Onsager's bound for Pa⁺

In atomic units and in the continuum, 90 electrons around a fixed charge 91 have H = Σ (pᵢ²/2 − 91/rᵢ) + Σ 1/rᵢⱼ, with 4005 pairs. Bound the lowest energy E.

Final and intermediate bounds are rounded outwards (lower ones down, upper ones up), with their coefficients rounded in the safe direction. Gaps and percentages come from the printed numbers.

1. Bare shells. The repulsion is positive and can be dropped. The levels −8281/(2n²), with 2n² places each, fill as 2, 8, 18, 32, 30, so E ≥ −(8281/2)·(2 + 8/4 + 18/9 + 32/16 + 30/25) ≥ −38100.

2. Screened shells. Let v = δ/(e^(δr) − 1). Lowering the centrifugal 1/r² to v² + δv makes −91v solvable (Eckart), with levels −(91/n − nδ/2)²/2 for all ℓ < n. Once n²δ ≥ 182 a level counts as 0, which is higher. Their filled sum is at least
S = −(91 − δ/2)² − 4(91/2 − δ)² − 9(91/3 − 3δ/2)² − 16(91/4 − 2δ)² = −33124 + 2730δ − 177δ²/2, if δ ≥ 7.28, which unbinds n = 5 and leaves 30 of the 90 at zero energy.
A cloud with potential Q(1/r − v) turns p²/2 − 91/r into Q/91 of the screened operator plus 1 − Q/91 of the bare one, and each is filled separately.

3. Onsager's inequality. The kernel (1 − e^(−μr))/r < 1/r is positive definite, and completing its square about a potential u(r)/r with u(0) = 0 gives Σ 1/rᵢⱼ ≥ Σ u(rᵢ)/rᵢ − ½∫(u′² + u″²/μ²)dr − 45μ. For u = Q(1 − rv) the integral term is Q²(δ + δ³/(5μ²))(15 − π²)/36, and (15 − π²)/36 < 1/7. The best μ/δ is near (2Q²/1575)^(1/3). Here and below, the rows show the best Q from a scan of integers, and a few others.
Q = 45, μ = 1.4δ: E ≥ (45/91)S − (46/91)·38100 − (2025/7 + 2025/(35·1.4²) + 90·1.4/2)δ ≥ −35640 + 968.1δ − 43.77δ², at least −30290 for δ = 11.
Q = 67, μ = 1.8δ: E ≥ (67/91)S − (24/91)·38100 − (4489/7 + 4489/(35·1.8²) + 90·1.8/2)δ ≥ −34440 + 1248δ − 65.16δ², at least −28470 for δ = 9.6.
Q = 90, μ = 2.2δ: E ≥ (90/91)S − (1/91)·38100 − (8100/7 + 8100/(35·2.2²) + 90·2.2/2)δ ≥ −33180 + 1396δ − 87.53δ², at least −27620 for δ = 8.
Q = 91, μ = 2.2δ: E ≥ S − (8281/7 + 8281/(35·2.2²) + 90·2.2/2)δ ≥ −33130 + 1399δ − 88.5δ², at least −27610 for δ = 7.9.

4. A trial state. For this bound, take the filling 1s² 2p⁶ 2s² 3d¹⁰ 3s² 3p⁶ 4f¹⁴ 4s² 4p⁶ 4d¹⁰ 5g¹⁸ 5s² 5p⁶ 5d⁴, which needn't be the atom's own. Average over determinants and drop exchange. By Newton's theorem each pair repels by at most ⟨1/r⟩ of its later member, so each subshell sees a point charge Z* and can be hydrogenic. Within a nodeless one there is a further factor 1 − C(4n, 2n)/16ⁿ, at most 5/8 for 1s, 0.73 for 2p, 0.78 for 3d, 0.81 for 4f and 0.83 for 5g. Some combination of hydrogenic 3d, 4d and 5d is orthogonal to the 3d and 4d already chosen, and serves as 5d with energy at most −Z*²/50; likewise for 2s, 3s, 3p, 4s, 4p, 4d, 5s and 5p.
1s²: Z* = 91 − 5/16 = 90.6875, energy −2·90.6875²/2 ≤ −8224
2p⁶: Z* = 91 − 2 − 2.5·0.73 = 87.175, energy −6·87.175²/8 ≤ −5699
2s²: Z* = 91 − 8 − 0.5 = 82.5, energy −2·82.5²/8 ≤ −1701
3d¹⁰: Z* = 91 − 10 − 4.5·0.78 = 77.49, energy −10·77.49²/18 ≤ −3335
3s²: Z* = 91 − 20 − 0.5 = 70.5, energy −2·70.5²/18 ≤ −552
3p⁶: Z* = 91 − 22 − 2.5 = 66.5, energy −6·66.5²/18 ≤ −1474
4f¹⁴: Z* = 91 − 28 − 6.5·0.81 = 57.735, energy −14·57.735²/32 ≤ −1458
4s²: Z* = 91 − 42 − 0.5 = 48.5, energy −2·48.5²/32 ≤ −147
4p⁶: Z* = 91 − 44 − 2.5 = 44.5, energy −6·44.5²/32 ≤ −371
4d¹⁰: Z* = 91 − 50 − 4.5 = 36.5, energy −10·36.5²/32 ≤ −416
5g¹⁸: Z* = 91 − 60 − 8.5·0.83 = 23.945, energy −18·23.945²/50 ≤ −206
5s²: Z* = 91 − 78 − 0.5 = 12.5, energy −2·12.5²/50 ≤ −6.2
5p⁶: Z* = 91 − 80 − 2.5 = 8.5, energy −6·8.5²/50 ≤ −8.6
5d⁴: Z* = 91 − 86 − 1.5 = 3.5, energy −4·3.5²/50 = −0.98
The sum is −23598.78, and rounding up, E ≤ −23590.

Result: −27610 ≤ E ≤ −23590. Relative to the trial state's total binding, 23590, the gaps are 61.5% (no repulsion) and 17.0% (Onsager). Screening with Q = 91 closes 72.3% of the first gap.

Uncertified slack: at Q = 91 and δ = 7.9 the true one-particle levels are 1s² −3789, 2s² −707, 2p⁶ −702, 3s² −171, 3p⁶ −166, 3d¹⁰ −156, 4s² −24, 4p⁶ −20, 4d¹⁰ −12, with 44 left near zero. They sum to about −16390, against S ≈ −17080, so step 2 loses 690. A numerical mean field with exchange gives −25007, which is 1417 below the trial bound. That leaves 1913 of the gap 4020 to Onsager's step and that estimate's own error.

Rescaling step 1 shows that a state with kinetic energy T has a nuclear attraction of at most 2√(38100T). In the state of energy E, T = −E ≥ 23590 by the virial theorem, and the repulsion is the attraction less 2T. That falls with T here, so ⟨Σ 1/rᵢⱼ⟩ ≤ 2√(38100·23590) − 2·23590 ≤ 12800.

Second case. Onsager's bound for Cn²²⁺. 90 electrons around a fixed charge 112 have H = Σ (pᵢ²/2 − 112/rᵢ) + Σ 1/rᵢⱼ, with 4005 pairs.

1. Bare shells. The levels −6272/n², with 2n² places each, fill as 2, 8, 18, 32, 30, so E ≥ −6272·(2 + 8/4 + 18/9 + 32/16 + 30/25) ≥ −57710.

2. Screened shells. Their filled sum is at least
S = −(112 − δ/2)² − 4(56 − δ)² − 9(112/3 − 3δ/2)² − 16(28 − 2δ)² − 15(22.4 − 5δ/2)² = −57702.4 + 5040δ − 729δ²/4.

3. Onsager's inequality. The kernel (1 − e^(−μr))/r < 1/r is positive definite, and completing its square about a potential u(r)/r with u(0) = 0 gives Σ 1/rᵢⱼ ≥ Σ u(rᵢ)/rᵢ − ½∫(u′² + u″²/μ²)dr − 45μ. The best μ/δ is near (2Q²/1575)^(1/3).
Q = 45, μ = 1.4δ: E ≥ (45/112)S − (67/112)·57710 − (2025/7 + 2025/(35·1.4²) + 90·1.4/2)δ ≥ −57710 + 1643δ − 73.23δ², at least −48500 for δ = 11.
Q = 67, μ = 1.8δ: E ≥ (67/112)S − (45/112)·57710 − (4489/7 + 4489/(35·1.8²) + 90·1.8/2)δ ≥ −57710 + 2253δ − 109.1δ², at least −46090 for δ = 10.
Q = 90, μ = 2.2δ: E ≥ (45/56)S − (11/56)·57710 − (8100/7 + 8100/(35·2.2²) + 90·2.2/2)δ ≥ −57710 + 2746δ − 146.5δ², at least −44850 for δ = 9.4.
Q = 102, μ = 2.4δ: E ≥ (51/56)S − (5/56)·57710 − (10404/7 + 10404/(35·2.4²) + 90·2.4/2)δ ≥ −57710 + 2944δ − 166.0δ², at least −44660 for δ = 8.9.

4. A trial state.
1s²: Z* = 112 − 5/16 = 111.6875, energy −2·111.6875²/2 ≤ −12474
2p⁶: Z* = 112 − 2 − 2.5·0.73 = 108.175, energy −6·108.175²/8 ≤ −8776
2s²: Z* = 112 − 8 − 0.5 = 103.5, energy −2·103.5²/8 ≤ −2678
3d¹⁰: Z* = 112 − 10 − 4.5·0.78 = 98.49, energy −10·98.49²/18 ≤ −5389
3s²: Z* = 112 − 20 − 0.5 = 91.5, energy −2·91.5²/18 ≤ −930
3p⁶: Z* = 112 − 22 − 2.5 = 87.5, energy −6·87.5²/18 ≤ −2552
4f¹⁴: Z* = 112 − 28 − 6.5·0.81 = 78.735, energy −14·78.735²/32 ≤ −2712
4s²: Z* = 112 − 42 − 0.5 = 69.5, energy −2·69.5²/32 ≤ −301
4p⁶: Z* = 112 − 44 − 2.5 = 65.5, energy −6·65.5²/32 ≤ −804
4d¹⁰: Z* = 112 − 50 − 4.5 = 57.5, energy −10·57.5²/32 ≤ −1033
5g¹⁸: Z* = 112 − 60 − 8.5·0.83 = 44.945, energy −18·44.945²/50 ≤ −727
5s²: Z* = 112 − 78 − 0.5 = 33.5, energy −2·33.5²/50 ≤ −44
5p⁶: Z* = 112 − 80 − 2.5 = 29.5, energy −6·29.5²/50 ≤ −104
5d⁴: Z* = 112 − 86 − 1.5 = 24.5, energy −4·24.5²/50 ≤ −48
The sum is −38572, and rounding up, E ≤ −38570.

Result: −44660 ≤ E ≤ −38570. Relative to the trial state's total binding, 38570, the gaps are 49.6% (no repulsion) and 15.8% (Onsager). Screening with Q = 102 closes 68.2% of the first gap.

Uncertified slack: at Q = 102 and δ = 8.9 the true one-particle levels are 1s² −5827, 2s² −1150, 2p⁶ −1144, 3s² −324, 3p⁶ −318, 3d¹⁰ −307, 4s² −81, 4p⁶ −76, 4d¹⁰ −66, 4f¹⁴ −50, 5s² −15, 5p⁶ −13, 5d¹⁰ −8.1, 6s² −5.7, 6p⁶ −5.0, 6d⁴ −3.8. They sum to about −28668, against (51/56)S − (5/56)·57710 ≈ −29999, so step 2 loses 1331. A numerical mean field with exchange gives −40772, which is 2202 below the trial bound. That leaves 2557 of the gap 6090 to Onsager's step and that estimate's own error.